Quantum bond vibrations in a C₁₃H₇ skeleton with two four-membered rings, one five-membered ring and one six-membered ring

In a Su–Schrieffer–Heeger model without Coulomb terms, 13 π electrons in all, each of spin ½, move on 13 carbon atoms, bonded along 1–2–3–4–5–6–7–8–9–10–11–8, 1–13–12–3, 2–5, 4–9. The one-electron matrix h has −t on each of the 16 bonds, and each t is the coordinate of its own untruncated oscillator, with the potential (t − 1)²/κ and the quantum ω. In units of an unstrained bond's hopping, κ = 0.4 and ω = 0.1. Enclose the ground energy E, counted from the free oscillators' zero-point energy.

Bounds are rounded outwards (lower ones down, upper ones up), and both terms of a bond's energy are rounded so as to lower it. The tables' gaps come from the printed numbers.

At t = 1, det(x + h) = x¹³ − 16x¹¹ + 91x⁹ − 2x⁸ − 228x⁷ + 16x⁶ + 253x⁵ − 32x⁴ − 105x³ + 18x² + 10x − 2. The occupied Hückel levels are −2.618, −2.132, −1.476, −1.234, −0.773, −0.337, −0.219, the last singly, which before rounding give −17.355. A Lewis structure that doubles 1–13, 3–12, 4–5, 6–7, 8–11, 9–10, at t = 1.4, gives E ≤ −6·2.4 = −14.4.

At any geometry the electrons' energy is at least −tr|X|, with X = h − μ, and tr|X| ≤ tr(A + XA⁻¹X)/2 for every matrix A > 0. That is quadratic in the t's, so H lies above a set of softened harmonic oscillators. For μ = 0 and a diagonal A, each atom adds −A/2. A bond gains −ct², with c the mean of 1/A on its two atoms, and its ground energy is −c/(1 − κc) + (ω/2)(√(1 − κc) − 1).
A = 2, as in McClelland's bound, gives E ≥ −13·1 − 16(0.625 + 0.0053) = −23.0848. Better, take A = 1.8 on the seven atoms with two bonds and 2.2 on the six atoms with three bonds:
four bonds of type 2–2: c = 5/9, 1 − κc = 7/9, energy −0.7143 − 0.006
six bonds of type 2–3: c = 50/99, 1 − κc = 79/99, energy −0.633 − 0.0054
six bonds of type 3–3: c = 5/11, 1 − κc = 9/11, energy −0.5556 − 0.0048
So E ≥ −(7·1.8 + 6·2.2)/2 − 4·0.7203 − 6·0.6384 − 6·0.5604 = −22.974.

From above, relaxing the bonds to t = 1 + κp, with p the bond order, moves the levels to −3.15, −2.57, −1.82, −1.53, −0.98, −0.47, −0.31, at an elastic cost of 2.030. From the unrounded levels, that determinant gives E ≤ −19.340, and mixing in states with one phonon and one electron–hole pair gives E ≤ −19.388 (30 ms). The tables give upper minus lower bound relative to the upper bound's gain over Hückel, here 2.033. The choice A = |X|, with μ at the Fermi level, makes the inequality exact at one geometry, but here μ lies on the half-filled level, so |X| is singular. The first two rows are worked above, and the last bound is a separate certificate with a full matrix A.
A | E ≥ | gap
a number | −23.0848 | 182%
by number of bonds | −22.974 | 176%
optimized (20 ms) | −19.704 | 16%

The optimized A leaves frequencies of 0.32, 0.56, 0.58, 0.62, 0.64, 0.67, 0.69, 0.69, 0.75, 0.76, 0.79, 0.82, 0.86, 0.87, 0.90, 0.91 times ω. Against the determinant it loses 0.364, 37% of that in the potential's minimum and 63% in zero-point energy, while the phonon admixture gains 0.048. Uncertified:
bonds | relaxed t | mean t in the lower bound
1–2 | 1.22 | 1.25
1–13, 3–12 | 1.29 | 1.26
2–3 | 1.17 | 1.16
2–5 | 1.19 | 1.17
3–4 | 1.13 | 1.15
4–5, 8–9 | 1.16 | 1.16
4–9 | 1.30 | 1.27
5–6 | 1.24 | 1.26
6–7 | 1.25 | 1.24
7–8 | 1.26 | 1.27
8–11 | 1.14 | 1.14
9–10 | 1.12 | 1.13
10–11 | 1.32 | 1.31
12–13 | 1.22 | 1.24

one change | range of relaxed t | E ≥, optimized A | E ≤ | gap
ω = 0.03 | as above | −19.528 | −19.356 | 8.6%
ω = 0.3 | as above | −20.092 | −19.458 | 30%
ω = 0.5 | as above | −20.417 | −19.514 | 42%
ω = 1 | as above | −21.126 | −19.622 | 66%
κ = 0.1 | 1.03 to 1.07 | −17.980 | −17.860 | 24%
κ = 0.2 | 1.07 to 1.14 | −18.560 | −18.367 | 19%
κ = 0.3 | 1.10 to 1.22 | −19.133 | −18.875 | 17%
κ = 1.2 | 1.17 to 2.14 | −24.312 | −23.632 | 11%
κ = 1.5 | 1.19 to 2.43 | −26.076 | −25.249 | 10%